Bazley's matrices for the lowest Pᵉ state of two particles of masses 3 and 1 around a charge 2

In the continuum, with a fixed nucleus, in units of 1/2 bohr and 4 hartree,
H = p₁²/6 + p₂²/2 − 1/r₁ − 1/r₂ + 1/(2r₁₂).
Bound E, the bottom of the spectrum with L = 1 and even parity.

Final and intermediate bounds are rounded outwards (lower ones down, upper ones up), with their coefficients rounded in the safe direction. Gaps come from the printed bounds.

1. No repulsion. The lowest Pᵉ levels Eₖ are −1/2 (2p2p), −31/72 (2p3p), −13/32 (2p4p) and −79/200 (2p5p), with the continuum at −3/8, so E ≥ −0.5. The radial functions, before normalizing, are
2p of particle 1: r·e^(−3r/2); 2p of particle 2: r·e^(−r/2); 3p of particle 2: (6r − r²)e^(−r/3); 4p of particle 2: (80r − 20r² + r³)e^(−r/4).

2. The matrix B of r₁₂. With x < y the two radii, r₁₂'s Legendre series contains (x²/(3y) + y)P₀ and (x⁴/(7y³) − x²/(3y))P₂. Call the radial integrals Dₖ. For example, particle 1's 2p cloud, spherically averaged, lies at a mean distance r + 10/(9r) − (10/(9r) + 5/3 + r + r²/4)e^(−3r) from a point at radius r.
B₁₁ = D₀ − D₂/5 ≈ 5.31413, with D₀ ≈ 5.27339, D₂ ≈ −0.20370
B₁₂ = D₀ − D₂/5 ≈ −1.69699, with D₀ ≈ −1.703713, D₂ ≈ −0.033631
B₂₂ = D₀ − D₂/5 ≈ 12.6427, with D₀ ≈ 12.6220, D₂ ≈ −0.1034
B₁₃ = D₀ − D₂/5 ≈ −0.700021, with D₀ ≈ −0.703416, D₂ ≈ −0.016976
B₂₃ = D₀ − D₂/5 ≈ −3.71944, with D₀ ≈ −3.72450, D₂ ≈ −0.02530
B₃₃ = D₀ − D₂/5 ≈ 23.0811, with D₀ ≈ 23.0688, D₂ ≈ −0.0613

3. Projecting the repulsion. On any span of these states, 1/(2r₁₂) ≥ B⁻¹/2 by Cauchy–Schwarz, while states outside it keep at least the next bare level. With 2p2p alone, B₁₁ ≤ 5.3142 gives E ≥ min(−1/2 + 1/(2·5.3142), −31/72) = −31/72 ≥ −0.43056.
For more states, let M = 2B + diag(1/(Eₖ − e)). By Sylvester's law of inertia, the projected operator has as many levels below e as there are Eₖ < e, less the number of M's negative pivots. Each M below comes from the rounded B, and its pivots have the same signs with the exact B.
With 2p3p added, at e = −0.41007, above two bare levels, M ≈ [−0.49150, −3.39398; −3.39398, −23.5295] has pivots −0.49, −0.093. So E ≥ −0.41007.
With 2p4p added, at e = −0.41006, above two bare levels, M ≈ [−0.49026, −3.39398, −1.400042; −3.39398, −23.5057, −7.43888; −1.400042, −7.43888, 308.6294] has pivots −0.49, −0.0098, 831. So E ≥ −0.41006.

4. A trial state. Couple the orbitals r·e^(−11r) (p) and r·e^(−2r) (p), which have ⟨p²⟩ = 121 and 4, and ⟨1/r⟩ = 11/2 and 1.
The first has the potential 1/r − (1/r + 33/2 + 121r + 1331r²/3)e^(−22r), which over the second's radial density (128r⁴/3)e^(−4r) gives F⁰ ≈ 1 − 0.0005602 − 0.0014221 − 0.0020055 − 0.0016969 ≈ 0.994315. Slater's other integral is F² ≈ 0.118361, and 1/r₁₂ gives F⁰ − F²/5 ≈ 0.970643.
Multiplying the exponents by t gives ⟨H⟩ ≤ 22.16667t² − 6.014678t, whose minimum at t ≈ 0.1357 proves E ≤ −0.40800.

Result: −0.41006 ≤ E ≤ −0.40800. Relative to the trial energy's rise above step 1, 0.092, the gaps are 24.5% (one state), 2.25% (two states) and 2.2% (three states). Removing the outer particle within this sector takes between 0.132 and 0.1403 hartrees.

Second case. With a fixed nucleus, in units of 1/3 bohr and 9 hartree,
H = p₁²/6 + p₂²/2 − 1/r₁ − 1/r₂ + 1/(3r₁₂).

1. No repulsion. As in the last case.

2. The matrix B of r₁₂. As in the last case.

3. Projecting the repulsion. On any span of these states, 1/(3r₁₂) ≥ B⁻¹/3 by Cauchy–Schwarz, while states outside it keep at least the next bare level. With 2p2p alone, B₁₁ ≤ 5.3142 gives E ≥ min(−1/2 + 1/(3·5.3142), −31/72) ≥ −0.43728.
For more states, let M = 3B + diag(1/(Eₖ − e)).
With 2p3p added, at e = −0.43677, above one bare level, M ≈ [0.12711, −5.09097; −5.09097, 198.8435] has pivots 0.13, −5.06. So E ≥ −0.43677.
With 2p4p added, at e = −0.43656, above one bare level, M ≈ [0.17946, −5.09097, −2.100063; −5.09097, 204.4714, −11.15832; −2.100063, −11.15832, 102.2357] has pivots 0.18, 60.0, −5.66. So E ≥ −0.43656.
Likewise, at e = −0.40165, above three bare levels, M ≈ [5.77462, −5.09097, −2.100063; −5.09097, 3.3327, −11.15832; −2.100063, −11.15832, −148.1480] has pivots 5.77, −1.16, −2.44, so the second Pᵉ level is at least −0.40165.

4. A trial state. Couple the orbitals r·e^(−13r) (p) and r·e^(−3r) (p), which have ⟨p²⟩ = 169 and 9, and ⟨1/r⟩ = 13/2 and 3/2.
The first has the potential 1/r − (1/r + 39/2 + 169r + 2197r²/3)e^(−26r), which over the second's radial density 324r⁴e^(−6r) gives F⁰ ≈ 3/2 − 0.00185394 − 0.00451899 − 0.00611946 − 0.00497206 = 1.48253555. Slater's other integral is F² ≈ 0.24915551, and 1/r₁₂ gives F⁰ − F²/5 ≈ 1.4327044.
Multiplying the exponents by t gives ⟨H⟩ ≤ 32.66667t² − 7.522431t, whose minimum at t ≈ 0.1151 proves E ≤ −0.43306.

Result: −0.43656 ≤ E ≤ −0.43306. Relative to the trial energy's rise above step 1, 0.06694, the gaps are 6.3% (one state), 5.5% (two states) and 5.2% (three states). Removing the outer particle within this sector takes between 0.522 and 0.555 hartrees.

Third case. With a fixed nucleus, in units of 1/4 bohr and 16 hartree,
H = p₁²/6 + p₂²/2 − 1/r₁ − 1/r₂ + 1/(4r₁₂).

1. No repulsion. As in the last case.

2. The matrix B of r₁₂. As in the last case.

3. Projecting the repulsion. On any span of these states, 1/(4r₁₂) ≥ B⁻¹/4 by Cauchy–Schwarz, while states outside it keep at least the next bare level. With 2p2p alone, B₁₁ ≤ 5.3142 gives E ≥ min(−1/2 + 1/(4·5.3142), −31/72) ≥ −0.45296.
For more states, let M = 4B + diag(1/(Eₖ − e)).
With 2p3p added, at e = −0.45189, above one bare level, M ≈ [0.47082, −6.78796; −6.78796, 97.4434] has pivots 0.47, −0.42. So E ≥ −0.45189.
With 2p4p added, at e = −0.45160, above one bare level, M ≈ [0.59536, −6.78796, −2.800084; −6.78796, 98.0893, −14.87776; −2.800084, −14.87776, 114.3751] has pivots 0.60, 20.7, −4.63. So E ≥ −0.45160.
Likewise, at e = −0.40862, above two bare levels, M ≈ [10.31321, −6.78796, −2.800084; −6.78796, 4.9827, −14.87776; −2.800084, −14.87776, 514.2653] has pivots 10.3, 0.51, −29.4, so the second Pᵉ level is at least −0.40862.

4. A trial state. Couple the orbitals r·e^(−15r) (p) and r·e^(−4r) (p), which have ⟨p²⟩ = 225 and 16, and ⟨1/r⟩ = 15/2 and 2.
The first has the potential 1/r − (1/r + 45/2 + 225r + 1125r²)e^(−30r), which over the second's radial density (4096r⁴/3)e^(−8r) gives F⁰ ≈ 2 − 0.003929 − 0.009305 − 0.012243 − 0.009666 = 1.964857. Slater's other integral is F² ≈ 0.399319, and 1/r₁₂ gives F⁰ − F²/5 ≈ 1.884993.
Multiplying the exponents by t gives ⟨H⟩ ≤ 45.5t² − 9.028751t, whose minimum at t ≈ 0.09922 proves E ≤ −0.44790.

Result: −0.4516 ≤ E ≤ −0.44790. Relative to the trial energy's rise above step 1, 0.0521, the gaps are 9.7% (one state), 7.7% (two states) and 7.1% (three states). Removing the outer particle within this sector takes between 1.166 and 1.226 hartrees.